Delsarte–Yudin bounds for 90 particles on the sphere S² with the exponential repulsion exp(−5r)

N = 90 classical particles lie on the unit sphere in ℝ³, and r is the chord between two. The energy E sums exp(−5r) over all 4005 pairs, and E₀ is its minimum.

Bounds are rounded outwards (lower ones down, upper ones up). Gaps come from the printed bounds, and shares of the gap are rounded so that they add up.

Write exp(−5r) as f(t), with t = x·y = 1 − r²/2. The zonal polynomials of S² are P₁ = t, P₂ = (3t² − 1)/2, P₃ = (5t³ − 3t)/2, P₄ = (35t⁴ − 30t² + 3)/8, P₅ = (63t⁵ − 70t³ + 15t)/8, P₆ = (231t⁶ − 315t⁴ + 105t² − 5)/16, … By the addition theorem, each structure factor S_k = 1 + (1/45) Σ_pairs P_k(t) is a sum of squares. For h = Σ c_k P_k,
E = 4050 c₀ − 45 h(1) + Σ_pairs (f − h) + 45 Σ_(k≥1) c_k S_k,
so E₀ ≥ 4050 c₀ − 45 h(1) if h ≤ f and c₁, c₂, … ≥ 0.

Where should h touch f? The uniform moments are ⟨t^j⟩ = 0, 1/3, 0, 1/5, 0, 1/7, 0, 1/9, 0, … If S₁ to S_m vanished, a particle's 89 partners would have Σ t^j = 90⟨t^j⟩ − 1 = −1, 29, −1, 17, −1, 83/7, −1, 9, −1, … up to j = m. Rule m, the Gauss or Radau quadrature for these sums, puts w partners at each root t of a polynomial. As f's derivatives are nonnegative, its Hermite interpolant there is an h ≤ f. Each has c_k ≥ 0, and proves E₀ ≥ 45 Σ w f. The last column is the rule's own 1 + Σ w P_(m+1)(t), which no real configuration can make negative. The table skips some m, and its entries are calculated from the unrounded t and w.
m | polynomial | t (w) | f(t) | lower bound | S_(m+1)
1 | 89t + 1 | −0.011 (89) | 0.0008163 | 3.2 | −43
2 | (t + 1)(22t − 7) | −1 (22.24), 7/22 (66.76) | 4.540×10⁻⁵, 0.002913 | 8.7 | −48
3 | 43t² + t − 14 | −0.582 (44.47), 0.559 (44.53) | 0.0001371, 0.009138 | 18.5 | −33
4 | (t + 1)(35t² − 13t − 7) | −1 (9.88), −0.299 (45.57), 0.670 (33.56) | 4.540×10⁻⁵, 0.0003167, 0.01721 | 26.6 | −35
5 | 135t³ + 5t² − 79t − 1 | −0.777 (24.68), −0.013 (39.5), 0.753 (24.82) | 8.050×10⁻⁵, 0.0008123, 0.02979 | 34.7 | −27
7 | 259t⁴ + 14t³ − 216t² − 6t + 21 | −0.863 (15.43), −0.349 (28.93), 0.321 (28.96), 0.837 (15.68) | 6.432×10⁻⁵, 0.0002709, 0.002951, 0.05760 | 44.87 | −23
11 | 2079t⁶ + 231t⁵ − 2730t⁴ − 210t³ + 875t² + 35t − 40 | −0.934 (7.55), −0.668 (15.9), −0.254 (20.63), 0.214 (20.66), 0.629 (16.03), 0.902 (8.22) | 5.364×10⁻⁵, 0.0001081, 0.0003638, 0.001892, 0.01349, 0.1095 | 52.42 | −17
15 | degree 8 | −0.962 (4.31), −0.808 (9.48), …, 0.459 (13.92), 0.733 (10.51), 0.919 (6.09) | 4.989×10⁻⁵, 7.435×10⁻⁵, …, 0.005517, 0.02592, 0.1335 | 53.661 | −6.7
16 | (t + 1)(2431t⁸ − 4004t⁶ + 2002t⁴ − 308t² + 7) | −1 (1), −0.920 (6), …, 0.478 (13.14), 0.739 (10.12), 0.920 (6) | 4.540×10⁻⁵, 5.563×10⁻⁵, …, 0.006041, 0.02694, 0.1346 | 53.689 | 0
The rule for m = 17 is the same. Rule 16 has S₁₈ = 20, S₁₉ = 0, S₂₀ = −6.3, S₂₁ = 0, S₂₂ = −0.35.

For an explicit h of degree 5, round the nodes to −0.8, −0.8, 0, 0, 0.8, 0.8 (doubled where h is tangent). Calculated unrounded and shown to 4 decimals, f's divided differences are
order 0: 0.0001, 0.0001, 0.0008, 0.0008, 0.0423, 0.0423
order 1: 0.0002, 0.001, 0.003, 0.0518, 0.3346
order 2: 0.001, 0.0025, 0.0611, 0.3535
order 3: 0.002, 0.0366, 0.3655
order 4: 0.0216, 0.2056
order 5: 0.115
h = 0.0001 + 0.0002(t + 0.8) + 0.001(t + 0.8)² + 0.002(t + 0.8)²t + 0.0216(t + 0.8)²t² + 0.115(t + 0.8)²t²(t − 0.8)
= 0.0008 + 0.003t − 0.0409t² − 0.037t³ + 0.1136t⁴ + 0.115t⁵
= 0.0099 + 0.0301 P₁ + 0.0376 P₂ + 0.0363 P₃ + 0.026 P₄ + 0.0146 P₅.
Here f − h = (t + 0.8)²t²(t − 0.8)² f⁽⁶⁾(ξ)/720 ≥ 0, h(1) = 0.1545 and E₀ ≥ 33.

Rule 16 violates S₂₀ ≥ 0. Linear programs go further, with h ≤ f proved in interval arithmetic.
degree | k > 16 held at S_k ≈ 0 | nearest shells t (w) with w ≥ 0.01, uncertified | lower bound | next S_k ≤ −0.002 (k ≤ 42) | seconds
20 | 20 | 0.482 (12.9), 0.74 (10.05), 0.92 (5.99) | 53.6922 | S₂₁ = −5.3 | 0.2
21 | 19, 20, 21 | 0.486 (12.62), 0.74 (9.98), 0.92 (5.98) | 53.6943 | S₂₂ = −8.5 | 0.2
22 | 19, 20, 21, 22 | 0.498 (11.58), 0.742 (9.84), 0.92 (5.96) | 53.6984 | S₂₃ = −8.3 | 0.2
23 | 19, 20, 21, 22, 23 | 0.52 (9.14), 0.744 (9.62), 0.92 (5.94) | 53.7026 | S₂₄ = −9.2 | 0.2
42 | 19, 20, 21, 22, 23, 24, 25, 26, 27, 28, 29, 32, 33, 34, 37, 38, 39, 40, 41, 42 | 0.695 (5.48), 0.769 (5.41), 0.921 (5.83) | 53.7200 | – | 0.5

The best of 1000 numerical descents has, numerically, the point group D3, 15 kinds of site and the Delaunay coordinations 5 (×12), 6 (×78), with t from −1 to 0.933. Its verified energy gives 53.7200 ≤ E₀ ≤ 53.7906. Random positions average 80.06, so the correlation energy (the amount that the upper bound saves) is 26.27. Relative to the correlation energy, the gap is 193% at degree 1, 172% at 2, 134% at 3, 104% at 4, 73% at 5, 34% at 7, 5.2% at 11, 0.49% at 15, 0.39% at 16, 0.37% at 20, 0.37% at 21, 0.35% at 22, 0.33% at 23 and 0.27% at 42.

Of the remaining gap of 0.0706, Σ (f − h) supplies 41.8% (all shares are uncertified, and from unrounded values). Here the trial's pairs are assigned to the relaxed optimum's nearest shell in t, for the first 7 of 19:
r | partners, relaxed | partners, trial | share of gap
0.399 | 5.83 | 5.87 | 38.4%
0.679 | 5.41 | 5.47 | 2.6%
0.781 | 5.48 | 5.73 | 0.5%
1.010 | 9.65 | 9.6 | 0.3%
1.132 | 4.92 | 5.2 | under 0.1%
1.289 | 6.52 | 5.2 | under 0.1%
1.332 | 5.81 | 6.67 | under 0.1%
The S_k supply 58.2%, with 22.6% from those that the next table leaves out. Forbidding P_k at degree 42 adds the last column to the relative gap. A 0 means zero within the solvers' tolerance.
k | c_k | relaxed S_k | trial S_k | share of gap | loss
1 | 0.0471 | 0 | 0 | 0% | 202%
2 | 0.0617 | 0 | 4.1×10⁻⁶ | under 0.1% | 183%
12 | 0.00445 | 0 | 0.021 | 5.8% | 4.0%
13 | 0.00253 | 0 | 0.042 | 6.7% | 2.3%
14 | 0.00127 | 0 | 0.062 | 5.0% | 1.1%
15 | 0.000523 | 0 | 0.12 | 3.9% | 0.44%
16 | 0.000141 | 0 | 0.60 | 5.4% | 0.047%
17 | 0 | 6.4 | 7.5 | 0% | 0
18 | 0 | 8.6 | 5.0 | 0% | 0
19 | 6.33×10⁻⁵ | 0 | 0.19 | 0.8% | 0.034%
20 | 0.000137 | 0 | 0.91 | 8.0% | 0.063%

No slack term can exceed the gap, so a ground state has every r ≥ 0.18 (by interval bounds on the last f − h; the trial's least is 0.367) and S₁ ≤ 0.0706/(45c₁) ≤ 0.034, or |Σx| ≤ 1.8.